Which solvable potential comes closest to the attractive Hellmann potential in two dimensions?

In the continuum in two dimensions, H = −½∇² + V(r) in atomic units, with V(r) = −(1 + 10e^(−5r))/r. With n radial nodes, bound the levels (n = 0, |m| = 1), (n = 1, m = 0), (n = 1, |m| = 1) and (n = 2, m = 0) by pointwise comparison with solvable potentials. Errors, in brackets, are relative to the binding energy.

Bounds are rounded outwards (lower ones down, upper ones up). Errors and the gap come from the printed numbers.

Let U be V plus the centrifugal term. If U − W ≥ c everywhere, min–max puts each level above c plus W's level, and U − W ≤ c puts it below. Each c is proved in interval arithmetic, for rounded parameters. Only some of the forms tried are listed. On each side the last is the best, leaving aside any that barely improves on a simpler one. Errors are measured from the middle of the node count's interval.

For n = 0, |m| = 1, U = −(1 + 10e^(−5r))/r + 0.375/r², and a validated node count gives −1.271 < E < −1.270.
- The Eckart form, W = ½[s(s − 1)α²/sinh²(αr) − bα coth(αr)], has the level ½[−b²/(2n + 2s)² − α²(n + s)²] if b > 2α(n + s)². With α = 3.8, s = 1.44 and b = 18.7: W = 4.574592/sinh²(3.8r) − 35.53 coth(3.8r) and U − W ≥ 34.58, tightest at r ≈ 0.46. Adding ½[−(18.7/2.88)² − 5.472²] ≈ −36.051 gives E ≥ −1.48 (16%).
- Eckart, with α = 3.6, s = 1.5 and b = 19.6: W = 4.86/sinh²(3.6r) − 35.28 coth(3.6r) and U − W ≤ 35.28, tightest at r ≈ 0.21 and ∞. Adding ½[−(19.6/3)² − 5.4²] ≈ −35.922 gives E ≤ −0.64 (50%).
The gap is 66%. This is how far the two best curves lie from U:
r | 0.11 | 0.25 | 0.52 | 1 | 1.8
probability inside r | 2% | 15% | 50% | 84% | 98%
Eckart, below | 0.06 | 0.20 | 0.01 | 0.28 | 0.51
Eckart, above | 1.55 | 0.10 | 0.74 | 0.65 | 0.44

For n = 1, m = 0, U = −(1 + 10e^(−5r))/r − 0.125/r², and a validated node count gives −2.822 < E < −2.821.
- Eckart, with α = 3.9, s = 0.5 and b = 22: W = −1.90125/sinh²(3.9r) − 42.9 coth(3.9r) and U − W ≥ 40.566, tightest at r ≈ 0.40. Adding ½[−(22/3)² − 5.85²] ≈ −44.000 gives E ≥ −3.44 (22%).
- Eckart, with α = 3.2, s = 0.5 and b = 19.3: W = −1.28/sinh²(3.2r) − 30.88 coth(3.2r) and U − W ≤ 30.885, tightest at r ≈ 0.19 and ∞. Adding ½[−(19.3/3)² − 4.8²] ≈ −32.214 gives E ≤ −1.32 (53%).

For n = 1, |m| = 1, U = −(1 + 10e^(−5r))/r + 0.375/r², and a validated node count gives −0.1534 < E < −0.1533.
- Eckart, with α = 0.86, s = 1 and b = 7.41: W = −3.1863 coth(0.86r) and U − W ≥ 2.9289, tightest at r ≈ 0.12 and 2.8. Adding ½[−(7.41/4)² − 1.72²] ≈ −3.1951 gives E ≥ −0.267 (74%).
- The Coulomb form, W = ½[s(s − 1)/r² − b/r], has the level ½[−b²/(2n + 2s)²]. With s = 1.5 and b = 2: W = 0.375/r² − 1/r and U − W ≤ 0, tightest at r = ∞. Adding ½[−(2/5)²] ≈ −0.0800 gives E ≤ −0.080 (48%).

For n = 2, m = 0, U = −(1 + 10e^(−5r))/r − 0.125/r², and a validated node count gives −0.2255 < E < −0.2254.
- Eckart, with α = 1.7, s = 0.5 and b = 22: W = −0.36125/sinh²(1.7r) − 18.7 coth(1.7r) and U − W ≥ 18.1876, tightest at r ≈ 1.7. Adding ½[−(22/5)² − 4.25²] ≈ −18.7113 gives E ≥ −0.524 (132%).
- Coulomb, with s = 0.5 and b = 2: W = −0.125/r² − 1/r and U − W ≤ 0, tightest at r = ∞. Adding ½[−(2/5)²] ≈ −0.0800 gives E ≤ −0.080 (65%).

By these comparisons, the step from (n = 1, m = 0) up to (n = 0, |m| = 1) is between −0.2 and 2.8, which leaves their order open.